Sharing out the kinetic energy in H₅⁴⁺ as a piece of the body-centred cubic lattice

Nuclei 1–5, each of charge 1, are fixed at (0,1,1), (1,0,0), (2,1,1), (3,2,0) and (4,3,1), in units of 2/√3. An electron in ℝ³, at distances r₁, …, r₅ from them, has H = −½Δ − 1/r₁ − … − 1/r₅ in atomic units. How well do fragments of fewer than 5 nuclei bound its ground energy E from below?

Bounds are rounded outwards (lower ones down, upper ones up). Gaps, and the percentages of them closed, come from the printed bounds.

The point group is C₁, and no two sites are equivalent. The distances are
site | to 1 | to 2 | to 3 | to 4 | to 5
1 | 0 | 2 | 2.31 | 3.83 | 5.16
2 | 2 | 0 | 2 | 3.27 | 5.03
3 | 2.31 | 2 | 0 | 2 | 3.27
4 | 3.83 | 3.27 | 2 | 0 | 2
5 | 5.16 | 5.03 | 3.27 | 2 | 0

If H is an average of Hamiltonians with charges on fewer sites, E is at least the average of their ground energies, since H's ground state is a trial state for each of these fragments. Single atoms do best with charge 5 each and the weights 1/5, 1/5, 1/5, 1/5 and 1/5, which gives E ≥ −12.5. For more sites, a search with linear programs picks weights, and charges in steps of 0.5. Beyond pairs it skips some sets of sites, favouring the most spread out. Pairs are certified in spheroidal coordinates, larger fragments by Birman–Schwinger.

With nearest-neighbour pairs:
−½Δ − 3/r₁ − 2/r₂ (sites 2 apart) ≥ −5.510, weight 1/3
−½Δ − 2/r₂ − 3/r₃ (sites 2 apart) ≥ −5.510, weight 1/6
−½Δ − 3/r₃ − 2/r₄ (sites 2 apart) ≥ −5.510, weight 1/6
−½Δ − 2/r₄ − 3/r₅ (sites 2 apart) ≥ −5.510, weight 1/3
The charges add up: (1/3)(3) = 1 on {1}; (1/3)(2) + (1/6)(2) = 1 on {2}; (1/6)(3) + (1/6)(3) = 1 on {3}; (1/6)(2) + (1/3)(2) = 1 on {4}; (1/3)(3) = 1 on {5}. So E ≥ −(1/3)(5.510) − (1/6)(5.510) − (1/6)(5.510) − (1/3)(5.510) ≥ −5.510.

With all pairs:
−½Δ − 2.5/r₁ − 2.5/r₃ (sites 2.31 apart) ≥ −4.296, weight 1/5
−½Δ − 2.5/r₁ − 2.5/r₄ (sites 3.83 apart) ≥ −3.783, weight 1/5
−½Δ − 2.5/r₂ − 2.5/r₄ (sites 3.27 apart) ≥ −3.905, weight 1/5
−½Δ − 2.5/r₂ − 2.5/r₅ (sites 5.03 apart) ≥ −3.623, weight 1/5
−½Δ − 2.5/r₃ − 2.5/r₅ (sites 3.27 apart) ≥ −3.905, weight 1/5
The charges add up: (1/5)(2.5) + (1/5)(2.5) = 1 on {1}; (1/5)(2.5) + (1/5)(2.5) = 1 on {2}; (1/5)(2.5) + (1/5)(2.5) = 1 on {3}; (1/5)(2.5) + (1/5)(2.5) = 1 on {4}; (1/5)(2.5) + (1/5)(2.5) = 1 on {5}. So E ≥ −(1/5)(4.296) − (1/5)(3.783) − (1/5)(3.905) − (1/5)(3.623) − (1/5)(3.905) ≥ −3.903.

With triples:
−½Δ − 2/r₁ − 2/r₂ − 2/r₄ (sites 2, 3.83, 3.27 apart) ≥ −3.785, weight 3/20
−½Δ − 2/r₁ − 1.5/r₃ − 2/r₄ (sites 2.31, 3.83, 2 apart) ≥ −3.389, weight 1/5
−½Δ − 1.5/r₁ − 1.5/r₃ − 1.5/r₅ (sites 2.31, 5.16, 3.27 apart) ≥ −2.314, weight 1/5
−½Δ − 1.5/r₂ − 1.5/r₃ − 1.5/r₅ (sites 2, 5.03, 3.27 apart) ≥ −2.444, weight 1/5
−½Δ − 2/r₂ − 2/r₃ − 2/r₅ ≥ −3.731, weight 1/20
−½Δ − 1.5/r₂ − 1.5/r₄ − 1.5/r₅ (sites 3.27, 5.03, 2 apart) ≥ −2.444, weight 1/5
The charges add up: (3/20)(2) + (1/5)(2) + (1/5)(1.5) = 1 on {1}; (3/20)(2) + (1/5)(1.5) + (1/20)(2) + (1/5)(1.5) = 1 on {2}; (1/5)(1.5) + (1/5)(1.5) + (1/5)(1.5) + (1/20)(2) = 1 on {3}; (3/20)(2) + (1/5)(2) + (1/5)(1.5) = 1 on {4}; (1/5)(1.5) + (1/5)(1.5) + (1/20)(2) + (1/5)(1.5) = 1 on {5}. So E ≥ −(3/20)(3.785) − (1/5)(3.389) − (1/5)(2.314) − (1/5)(2.444) − (1/20)(3.731) − (1/5)(2.444) ≥ −2.873.

With quadruples:
−½Δ − 1/r₁ − 1/r₂ − 1/r₃ − 1.5/r₅ (sites 2, 2.31, 5.16, 2, 5.03, 3.27 apart) ≥ −2.030, weight 1/3
−½Δ − 1.5/r₁ − 1.5/r₂ − 1.5/r₄ − 1/r₅ (sites 2, 3.83, 5.16, 3.27, 5.03, 2 apart) ≥ −2.718, weight 1/9
−½Δ − 1.5/r₁ − 1.5/r₂ − 1.5/r₄ − 1.5/r₅ ≥ −2.854, weight 1/9
−½Δ − 1.5/r₁ − 1.5/r₃ − 1.5/r₄ − 0.5/r₅ (sites 2.31, 3.83, 5.16, 2, 3.27, 2 apart) ≥ −2.804, weight 2/9
−½Δ − 1.5/r₂ − 1.5/r₃ − 1.5/r₄ − 0.5/r₅ (sites 2, 3.27, 5.03, 2, 3.27, 2 apart) ≥ −2.920, weight 2/9
The charges add up: (1/3)(1) + (1/9)(1.5) + (1/9)(1.5) + (2/9)(1.5) = 1 on {1}; (1/3)(1) + (1/9)(1.5) + (1/9)(1.5) + (2/9)(1.5) = 1 on {2}; (1/3)(1) + (2/9)(1.5) + (2/9)(1.5) = 1 on {3}; (1/9)(1.5) + (1/9)(1.5) + (2/9)(1.5) + (2/9)(1.5) = 1 on {4}; (1/3)(1.5) + (1/9)(1) + (1/9)(1.5) + (2/9)(0.5) + (2/9)(0.5) = 1 on {5}. So E ≥ −(1/3)(2.030) − (1/9)(2.718) − (1/9)(2.854) − (2/9)(2.804) − (2/9)(2.920) ≥ −2.568.

All 5 nuclei together, with 8 Sturmian shells each, give −2.341 ≤ E ≤ −2.320 in 1.1 s. Gaps are measured from −2.320.
fragments | site sets tried | lower | gap/(−E) | previous gap closed | added time
atoms | 5 | −12.5 | 439% | – | –
nearest-neighbour pairs | 4 | −5.510 | 138% | 69% | 0.3 s
all pairs | 10 | −3.903 | 68% | 50% | 0.3 s
triples | 7 | −2.873 | 24% | 65% | 27 s
quadruples | 4 | −2.568 | 11% | 55% | 26 s

By weight, the chosen pairs are 3.54 apart, against 3.09 over all 10 pairs. Searching again without one pair takes −3.903 to −3.971 for {3,5}, −3.925 for {1,3}, −3.925 for {2,4}, −3.925 for {1,4} and −3.925 for {2,5}. The pair bound lets each fragment choose its own state, with these uncertified moments:
state | ⟨−½Δ⟩ | ⟨1/r⟩ at 1 | ⟨1/r⟩ at 2 | ⟨1/r⟩ at 3 | ⟨1/r⟩ at 4 | ⟨1/r⟩ at 5
{1,3}, charges 2.5, 2.5 | 2.84 | 1.43 | – | 1.43 | – | –
{1,4}, charges 2.5, 2.5 | 3.10 | 1.38 | – | – | 1.38 | –
{2,4}, charges 2.5, 2.5 | 3.05 | – | 1.39 | – | 1.39 | –
{2,5}, charges 2.5, 2.5 | 3.12 | – | 1.35 | – | – | 1.35
{3,5}, charges 2.5, 2.5 | 3.05 | – | – | 1.39 | – | 1.39
all 5 | 0.62 | 0.509 | 0.624 | 0.927 | 0.577 | 0.316
On average they pay 3.03 of kinetic energy for 6.93 of attraction, where the real state pays 0.62 for 2.9.

The nuclei repel by at least 3.698, so the −3.903 from all pairs, unlike the atoms' bound, puts this geometry above −0.5, the energy of hydrogen and 4 distant bare nuclei.